Seven quantum particles joined as a network of 8 bonds: bounds from springs

Seven distinguishable particles of mass 1, except that numbers 2 and 6 have mass 10, move in the one-dimensional continuum at zero total momentum. They are bonded along 12, 16, 23, 27, 34, 45, 56, 67, and H = Σpᵢ²/2mᵢ + Σ_bonds v(r), with ħ = 1. Bound the ground-state energy E for v = √r and v = r⁶.

Bounds are rounded outwards (lower ones down, upper ones up), and the constants in their formulas in the safe direction. Percentages come from the printed numbers.

If the kinetic energy is at least Σap², with each p conjugate to its bond, then E is at least the sum of the lowest levels e(a) of ap² + v. The naive split divides each particle's 1/2m equally among its bonds. Any springs kr²/2 on the bonds give a split that wastes nothing: if their ground state has ⟨r²⟩ = (1/2)D on a bond, then a = kD²/2 and p = Σₗ⟨rₗ·r⟩pₗ/⟨r²⟩ (optimized Hall–Post). In the tables D, a and e are rounded down in turn, and sums count each bond of a row. For k = 1 the normal modes' z = ω² solve (z − 2)(10z² − 23z + 5)(10z³ − 63z² + 113z − 50) = 0, and are 0.243, 0.660, 2, 2.06, 2.21, 3.43, so Σω = ΣD ≈ 7.49.
bonds | naive a | D | a
12, 16, 27, 67 | 1/4 + 1/60 = 4/15 | 0.82339 | 0.33898
23, 56 | 1/60 + 1/4 = 4/15 | 0.88434 | 0.39102
34, 45 | 1/4 + 1/4 = 1/2 | 1.21500 | 0.73811

For v = √r, scaling gives e(a) ≥ 1.05961 a^(1/5). The best springs obey k ∝ 1/D^(3/4), solved by iteration (0.05 s) and rounded.
bond | naive e | e at k = 1 | tuned k | D | a | e
12 (×4) | 0.8134 | 0.85345 | 1 | 0.82580 | 0.34097 | 0.85445
23 (×2) | 0.8134 | 0.87818 | 0.89 | 0.96369 | 0.41327 | 0.88795
34 (×2) | 0.9224 | 0.99717 | 0.65 | 1.46707 | 0.69949 | 0.98651
Summing over bonds gives E ≥ 6.7252 (naive), 7.16450 (k = 1) and 7.16672 (tuned k). Parabolas α + 0.954 kr²/2 that touch v lie above it, so envelope theory gives Σα + (1/2)Σω ≤ 5.0722 + 3.4630 × √0.954, and E ≤ 8.4547. A Gaussian with variances sD has ⟨H⟩ ≤ 0.86573/s + 6.5740 s^(1/4), so E ≤ 7.2288 at s = 0.599. Write it as exp(−ρ²/4s). Any function of this hyperradius ρ sees at most −0.57716∇² + 4.3370 √ρ in 6 dimensions, the operator that reproduces those terms, so E ≤ 7.2105.
Thus 7.16672 ≤ E ≤ 7.2105. Relative to the best upper bound, the three splits fall short by 6.7%, 0.64% and 0.61%, and the envelope misses by 17%. Tuning the springs closes 5% of the gap left at k = 1.

For v = r⁶, scaling gives e(a) ≥ 1.1448 a^(3/4). The best springs obey k ∝ D², solved by iteration (0.06 s) and rounded.
bond | naive e | e at k = 1 | tuned k | D | a | e
12 (×4) | 0.4248 | 0.5085 | 0.66 | 1.01109 | 0.33735 | 0.5067
23 (×2) | 0.4248 | 0.5660 | 0.68 | 1.03188 | 0.36202 | 0.5342
34 (×2) | 0.6807 | 0.9116 | 1 | 1.24896 | 0.77995 | 0.9501
Summing over bonds gives E ≥ 3.9102 (naive), 4.9892 (k = 1) and 4.9954 (tuned k). Parabolas α + 1.53 kr²/2 that touch v lie below it, so envelope theory gives Σα + (1/2)Σω ≥ −1.3563 + 3.2852 × √1.53, and E ≥ 2.7072. A Gaussian with variances sD has ⟨H⟩ ≤ 0.82133/s + 153.43 s³, so E ≤ 5.3283 at s = 0.206. Functions of its hyperradius see at most −0.54756∇² + 0.31965 ρ⁶ in 6 dimensions, so E ≤ 5.1797.
Thus 4.9954 ≤ E ≤ 5.1797. Relative to the best upper bound, the three splits fall short by 25%, 3.7% and 3.6%, and the envelope misses by 48%. Tuning the springs closes 3% of the gap left at k = 1.